A trapped particle with a non-parabolic dispersion

(a) A particle in two dimensions has the energy K + r², with ħ = 1 and K = 2p² + 16/(1 + p²) − 10/(1 + p²)², where p is the size of its momentum. Enclose its lowest level with angular momentum ℓ = 2, written E₀.
(b) As in (a), with K = 9p² + 16/(1 + p²) − 10/(1 + p²)².

Bounds are rounded outwards (lower ones down, upper ones up). Gaps and percentages come from the rounded numbers as printed.

(a) In momentum space the trap acts as the kinetic energy and K as the potential. Renaming p as r gives H = −∇² + V. Here V = 2r² + 16/(1 + r²) − 10/(1 + r²)². Writing ψ = r²e^(2iθ)f(r) makes f a radial function in 6 dimensions, with ∇²f = f″ + 5f′/r and weight r⁵. Put y = 1/(1 + r²) ∈ (0, 1], so that y′ = −2ry², r² = 1/y − 1 and V = 2/y − 2 + 16y − 10y².

For real W(r), integrating ‖f′ + Wf‖² by parts gives H = A†A + U, with A = d/dr + W and U = V + div W − W², where div W = W′ + 5W/r. As A†A ≥ 0, E₀ ≥ inf U, and a number lies under U if the difference can be written with no negative term.

With W = ar, U = (2 − a²)/y + a² + 6a − 2 + 16y − 10y², and inf U is largest near a = 1.11. For W = 23r/20,
  div W = 69/10 and W² = 529/(400y) − 529/400
  U = 271/(400y) + 2489/400 + 16y − 10y²
  y(U − 983/80) = 271/400 − 1213y/200 + 16y² − 10y³ = (y − 1/4)²(541/50 − 10y) + (9/50)(y − 1/12)² ≥ 0
so E₀ ≥ 983/80 > 12.28.

Upper bound. The mean energy of any trial state is at least E₀. The state f = y^a has ⟨yⁿ⁺¹⟩/⟨yⁿ⟩ = (2a + n − 3)/(2a + n), and kinetic energy 6a(2a − 3)/(2a + 1). So ⟨H⟩ = 6a(2a − 3)/(2a + 1) + (2a − 1)/(a − 2) − 2 + 8(2a − 3)/a − 10(a − 1)(2a − 3)/(a(2a + 1)), which has a minimum near a = 2.65, and a = 3 gives E₀ ≤ 54/7 + 5 − 2 + 8 − 20/7 = 111/7 < 15.86.

A more flexible state does better. Take f = (1 − y)φ with φ = y³, so that f′/φ = r(8y² − 6y). Averaging over the normalized φ², ⟨yⁿ⁺¹⟩/⟨yⁿ⟩ = (n + 3)/(n + 6), so ⟨1/y⟩ = 5/2, ⟨y⟩ = 1/2, ⟨y²⟩ = 2/7, ⟨y³⟩ = 5/28 and ⟨y⁴⟩ = 5/42. Then
  norm = ⟨1 − 2y + y²⟩ = 1 − 1 + 2/7 = 2/7
  kinetic = ⟨36y − 132y² + 160y³ − 64y⁴⟩ = 18 − 264/7 + 200/7 − 160/21 = 26/21
  potential = ⟨2/y − 6 + 22y − 44y² + 36y³ − 10y⁴⟩ = 5 − 6 + 11 − 88/7 + 45/7 − 25/21 = 8/3
and E₀ ≤ (26/21 + 8/3)/(2/7) = 41/3 < 13.67.

So 12.28 ≤ E₀ ≤ 13.67, a gap of 21% of the height above the bottom of the well (6.63). Numerically (uncertified) E₀ ≈ 12.628. On the same scale the lower bound misses it by 5.2%, and the upper bounds 15.86 and 13.67 by 49% and 16%.

(b) Here V = 9r² + 16/(1 + r²) − 10/(1 + r²)². Put y = 1/(1 + r²) ∈ (0, 1], so that y′ = −2ry², r² = 1/y − 1 and V = 9/y − 9 + 16y − 10y².

With W = ar, U = (9 − a²)/y + a² + 6a − 9 + 16y − 10y², and inf U is largest near a = 2.85. For W = 71r/25,
  div W = 426/25 and W² = 5041/(625y) − 5041/625
  U = 584/(625y) + 10066/625 + 16y − 10y²
  y(U − 576/25) = 584/625 − 4334y/625 + 16y² − 10y³ = (1 − y)[10(y − 3/10)² + 43/1250] ≥ 0
so E₀ ≥ 576/25 = 23.04.

With W = r(a + by²), U = (9 − a²)/y + a² + 6a − 9 + (16 − 2ab)y + (2ab + 2b − 10)y² + (4b − b²)y³ + b²y⁴, and inf U is largest near a = 2.73 and b = 0.165. For W = r(11/4 + 3y²/20),
  div W = 33/2 + 3y²/10 + 3y³/5 and W² = 121/(16y) − 121/16 + 33y/40 − 33y²/40 + 9y³/400 − 9y⁴/400
  U = 23/(16y) + 241/16 + 607y/40 − 71y²/8 + 231y³/400 + 9y⁴/400
  y(U − 583/25) = 23/16 − 3303y/400 + 607y²/40 − 71y³/8 + 231y⁴/400 + 9y⁵/400 = (y − 5/12)²[(1 − y)[(1 − y)(513/800 + 9y/400) + 45581/6400] + 281/3840] + (1/4)(y − 11/20)² + 953/691200 + 317y/102400 ≥ 0
so E₀ ≥ 583/25 = 23.32.

Upper bound. The state f = y^a has ⟨yⁿ⁺¹⟩/⟨yⁿ⟩ = (2a + n − 3)/(2a + n), and kinetic energy 6a(2a − 3)/(2a + 1). So ⟨H⟩ = 6a(2a − 3)/(2a + 1) + 9(2a − 1)/(2(a − 2)) − 9 + 8(2a − 3)/a − 10(a − 1)(2a − 3)/(a(2a + 1)), which has a minimum near a = 3.46, and a = 7/2 gives E₀ ≤ 21/2 + 18 − 9 + 64/7 − 25/7 = 351/14 < 25.08.

A more flexible state does better. Take f = (1 − y)φ with φ = y^(9/2), so that f′/φ = r(11y² − 9y). Averaging over the normalized φ², ⟨yⁿ⁺¹⟩/⟨yⁿ⟩ = (n + 6)/(n + 9), so ⟨1/y⟩ = 8/5, ⟨y⟩ = 2/3, ⟨y²⟩ = 7/15, ⟨y³⟩ = 56/165 and ⟨y⁴⟩ = 14/55. Then
  norm = ⟨1 − 2y + y²⟩ = 1 − 4/3 + 7/15 = 2/15
  kinetic = ⟨81y − 279y² + 319y³ − 121y⁴⟩ = 54 − 651/5 + 1624/15 − 154/5 = 19/15
  potential = ⟨9/y − 27 + 43y − 51y² + 36y³ − 10y⁴⟩ = 72/5 − 27 + 86/3 − 119/5 + 672/55 − 28/11 = 64/33
and E₀ ≤ (19/15 + 64/33)/(2/15) = 529/22 < 24.05.

So 23.32 ≤ E₀ ≤ 24.05, a gap of 4.2% of the height above the bottom of the well (17.5). Numerically (uncertified) E₀ ≈ 23.471. On the same scale the lower bounds 23.04 and 23.32 miss it by 2.5% and 0.86%, and the upper bounds 25.08 and 24.05 by 9.2% and 3.3%.